Delsarte–Yudin and Cohn–Woo three-point bounds for 11 particles on the sphere S⁸ with the Riesz repulsion 1/r⁶

N = 11 classical particles lie on the unit sphere in ℝ⁹, and r is the chord between two. The energy E sums 1/r⁶ over all 55 pairs, and E₀ is its minimum.

Bounds are rounded outwards (lower ones down, upper ones up). The percentages that pairs and triples leave or close come from the printed bounds.

With t = x·y = 1 − r²/2, a pair has f(t) = 1/(2 − 2t)³. The zonal polynomials of S⁸ are P₁ = t, P₂ = (9t² − 1)/8, P₃ = (11t³ − 3t)/8, P₄ = (143t⁴ − 66t² + 3)/80, … By the addition theorem, each structure factor S_k = 1 + (2/11) Σ_pairs P_k(t) is a sum of squares. For h = Σ c_k P_k,
E = 60.5 c₀ − 5.5 h(1) + Σ_pairs (f − h) + 5.5 Σ_(k≥1) c_k S_k,
so E₀ ≥ 60.5 c₀ − 5.5 h(1) if h ≤ f and c₁, c₂, … ≥ 0.

Where should h touch f? The uniform moments are ⟨t^j⟩ = 0, 1/9, 0, … If S₁ to S_m vanished, a particle's 10 partners would have Σ t^j = 11⟨t^j⟩ − 1 = −1, 2/9, −1, … up to j = m. Rule m, the Gauss or Radau quadrature for these sums, puts w partners at each root t of a polynomial. As f's derivatives are nonnegative, its Hermite interpolant there is an h ≤ f. Each has c_k ≥ 0, and proves E₀ ≥ 5.5 Σ w f. The last column is the rule's own 1 + Σ w P_(m+1)(t), which no real configuration can make negative. All entries are calculated from the unrounded t and w.
m | polynomial | t (w) | f(t) | lower bound | S_(m+1)
1 | 10t + 1 | −1/10 (10) | 0.09391 | 5.165 | −0.14
2 | (t + 1)(81t + 7) | −1 (0.15), −0.086 (9.85) | 0.01563, 0.09748 | 5.294 | 1.2
At m = 3, 9t² + 72t + 7 has a root outside (−1, 1). Rule 2 has S₄ = 1.5, S₅ = 0.70, S₆ = 1.0, S₇ = 0.93, S₈ = 1.2, and nothing negative up to k = 14, so by duality those degrees add nothing.

For an explicit h of degree 2, round the nodes to −1, −0.1, −0.1 (doubled where h is tangent). Calculated unrounded and shown to 5 decimals, f's divided differences are
order 0: 0.01563, 0.09391, 0.09391
order 1: 0.08699, 0.25613
order 2: 0.18794
h = 0.01563 + 0.08699(t + 1) + 0.18794(t + 1)(t + 0.1)
= 0.12141 + 0.29372t + 0.18794t²
= 0.14229 + 0.29372 P₁ + 0.16705 P₂.
Here f − h = (t + 1)(t + 0.1)² f⁽³⁾(ξ)/6 ≥ 0, h(1) = 0.60306 and E₀ ≥ 5.29.

Could real particles follow rule 2? Call its shells A, B. The polynomials ℓ_a = Σ ℓ_ak P_k that are 1 on shell a and 0 on the others are −0.0946 − 1.0946 P₁, 1.0946 + 1.0946 P₁. Sums of their products would be uniform averages, so a pair in shell c, at t, would carry 11 Σ ℓ_ak ℓ_bk P_k(t)/n_k − ℓ_a(1)δ_bc − ℓ_b(1)δ_ac triangles with the other sides a and b, where n_k = 1, 9 counts harmonics. The table uses the unrounded t and ℓ.
ab on c | Gram determinant | count
AA on A | −4 | 1.012
AB on A | −1.18 | −1.864
BB on A | −0.03 | 11.715
AA on B | −1.18 | −0.028
AB on B | −0.03 | 0.177
BB on B | 0.976 | 8.675
The count is negative for AB on A and AA on B. The count is positive, although a negative determinant forbids the triangle, for AA on A, BB on A and AB on B.

For three distinct particles x, y, z let u = x·y, v = x·z, p = y·z − uv and q = (1 − u²)(1 − v²). The zonal polynomials of the azimuths about x become Q₀ = 1, Q₁ = p, Q₂ = (8p² − q)/7, Q₃ = (10p³ − 3pq)/7, Q₄ = (40p⁴ − 20p²q + q²)/21, Q₅ = (56p⁵ − 40p³q + 5pq²)/21, … Averaged over triples, M_k[i, j] = 9⟨u^i v^j Q_k⟩ + ⟨u^(i+j) (1 − u²)^k⟩ is positive semidefinite, by the same addition theorem, and the Gram determinant requires q ≥ p². A semidefinite program adds this up to total degree D, and interval arithmetic verifies its bound.
D | moments | nearest shells t (w) with w > 0.06, uncertified | lower bound | seconds
4 | 10 | −1 (0.1), −0.26 (0.5), −0.08 (9.3) | 5.3264 | 0.05
6 | 22 | −0.85 (0.2), −0.1 (8.2), 0.001 (1.6) | 5.3551 | 0.1
8 | 40 | −0.85 (0.2), −0.26 (1.3), −0.06 (8.5) | 5.3960 | 0.6
10 | 66 | −0.88 (0.2), −0.12 (6.9), 0.001 (2.9) | 5.4046 | 0.8
12 | 101 | −0.92 (0.2), −0.14 (5.2), −0.04 (4.1), 0.07 (0.5) | 5.4049 | 4.4
14 | 146 | −0.9 (0.2), −0.22 (0.2), −0.11 (6.9), −0.02 (2.3), 0.07 (0.4) | 5.4051 | 5.6

The best of 1000 numerical descents has, numerically, 2 kinds of site (9 + 2). Its pairs lie at t = −1 (×1), −1/8 (×36), 0 (×18), where f = 0.01563, 0.08779, 0.1250. Its verified energy gives 5.4051 ≤ E₀ ≤ 5.4262. Pairs alone leave 2.4% of the upper bound. Triples close 24.5% of that at D = 4, 46.2% at D = 6, 77.2% at D = 8, 83.7% at D = 10, 83.9% at D = 12 and 84.0% at D = 14, leaving 0.39%.

At D = 8 the gain over pairs (uncertified) falls to 22% without M₁ and 21% without M₂. It stays above 95% without any one of q ≥ p², M₀, M₃ and M₄. At D = 14, S₁ to S₄ are 0.0052, 0.032, 1.2, 1.4 in the relaxed optimum and 0, 0.070, 1.1, 1.5 in the trial. On the trial, the certificate's slack comes from M₂ (90%), penalized triangles (10%) and smaller terms (under 1%). No pair's slack can exceed the gap, so interval bounds on it show that a ground state has every r ≥ 0.83.